Ground-state phase diagram of the Ising model on the rectangular lattice

The infinite rectangular lattice consists of the integer points (x, y), with metric R² = x² + 2y². Each site has a spin σ = ±1, and H = Σ J σᵢσⱼ + Σ Y σᵢσⱼσₖσₗ, counting each pair once, with couplings labelled by symmetry class. Y acts on every image of the rectangle (0,0), (1,0), (0,1), (1,1) (1 per site).

class | R² | example | pairs per site
1 | 1 | (0,0) to (1,0) | 1
2 | 2 | (0,0) to (0,1) | 1
3 | 3 | (0,0) to (1,1) | 2

Bound the ground-state energy per site, E₀, for all real J₁, J₂, J₃ and Y.

With spatial averages C = ⟨σᵢσⱼ⟩ and U = ⟨σᵢσⱼσₖσₗ⟩, the energy per site is E = J₁C₁ + J₂C₂ + 2J₃C₃ + YU. An inequality that holds in every state of a small cluster can be averaged over all the cluster's symmetry images. That makes it a linear constraint on these moments in any configuration, periodic or not. Below, a, b, c, … are the values on a cluster's sites, in order, and brackets give the classes of their pairs.

On the rectangle a (0,0), b (1,0), c (0,1), d (1,1) [ab, cd in class 1; ac, bd in 2; ad, bc in 3; abcd in U], ⟨(1−a)(1+b)(1+c)(1−d) + (1+a)(1−b)(1−c)(1+d)⟩ = 2 − 4C₁ − 4C₂ + 4C₃ + 2U, so L₁ = 1 − 2C₁ − 2C₂ + 2C₃ + U ≥ 0.
On the sites of L₁, ⟨(1−a)(1+b)(1−c)(1+d) + (1+a)(1−b)(1+c)(1−d)⟩ = 2 − 4C₁ + 4C₂ − 4C₃ + 2U, so L₂ = 1 − 2C₁ + 2C₂ − 2C₃ + U ≥ 0.
On the sites of L₁, ⟨(1−a)(1−b)(1+c)(1+d) + (1+a)(1+b)(1−c)(1−d)⟩ = 2 + 4C₁ − 4C₂ − 4C₃ + 2U, so L₃ = 1 + 2C₁ − 2C₂ − 2C₃ + U ≥ 0.
On the sites of L₁, ⟨(1−a)(1−b)(1−c)(1−d) + (1+a)(1+b)(1+c)(1+d)⟩ = 2 + 4C₁ + 4C₂ + 4C₃ + 2U, so L₄ = 1 + 2C₁ + 2C₂ + 2C₃ + U ≥ 0.

These, with the obvious 1 − U ≥ 0, enclose a polytope with 5 vertices. As E is linear, its least value at a vertex bounds E₀ from below.

vertex | k with Lₖ = 0 | C₁ | C₂ | C₃ | U | E
I | 1, 2, 3 | 1 | 1 | 1 | 1 | J₁ + J₂ + 2J₃ + Y
II | 1, 2, 4 | 1 | −1 | −1 | 1 | J₁ − J₂ − 2J₃ + Y
III | 1, 3, 4 | −1 | 1 | −1 | 1 | J₂ + Y − J₁ − 2J₃
IV | 2, 3, 4 | −1 | −1 | 1 | 1 | 2J₃ + Y − J₁ − J₂
V | 1, 2, 3, 4 | 0 | 0 | 0 | −1 | −Y

Periodic structures realize these:
I: σ = +1 everywhere.
II: σ = −1 only where y ≡ 0 mod 2 (2-site cell).
III: σ = −1 only where x ≡ 0 mod 2 (2-site cell).
IV: σ = −1 only where x + y ≡ 0 mod 2 (2-site cell).
V: σ = −1 only where 2x + y ≡ 0 mod 4 (4-site cell).

As all 5 are realized, the bound is always exact. A realized vertex is a ground state wherever no adjacent vertex (in brackets) is lower, for example:
III: J₁ + 2J₃ ≥ 0 (I), J₁ ≥ J₂ (II), 2J₃ ≥ J₂ (IV), J₁ + 2J₃ ≥ J₂ + 2Y (V).
IV: J₁ + J₂ ≥ 0 (I), J₁ ≥ 2J₃ (II), J₂ ≥ 2J₃ (III), J₁ + J₂ ≥ 2J₃ + 2Y (V).
V: J₁ + J₂ + 2J₃ + 2Y ≥ 0 (I), J₁ + 2Y ≥ J₂ + 2J₃ (II), J₂ + 2Y ≥ J₁ + 2J₃ (III), 2J₃ + 2Y ≥ J₁ + J₂ (IV).

The last table starts from the box in which each moment has its own range, and admits the Lₖ by cluster size. It counts the region's vertices and those that a structure realizes. The searches whose results were kept took 0.04 s, with candidate clusters and inequalities already listed.

inequalities | vertices | realized | relative volume
none | 16 | 4 | 12.0
up to 4 sites | 5 | 5 | 1.00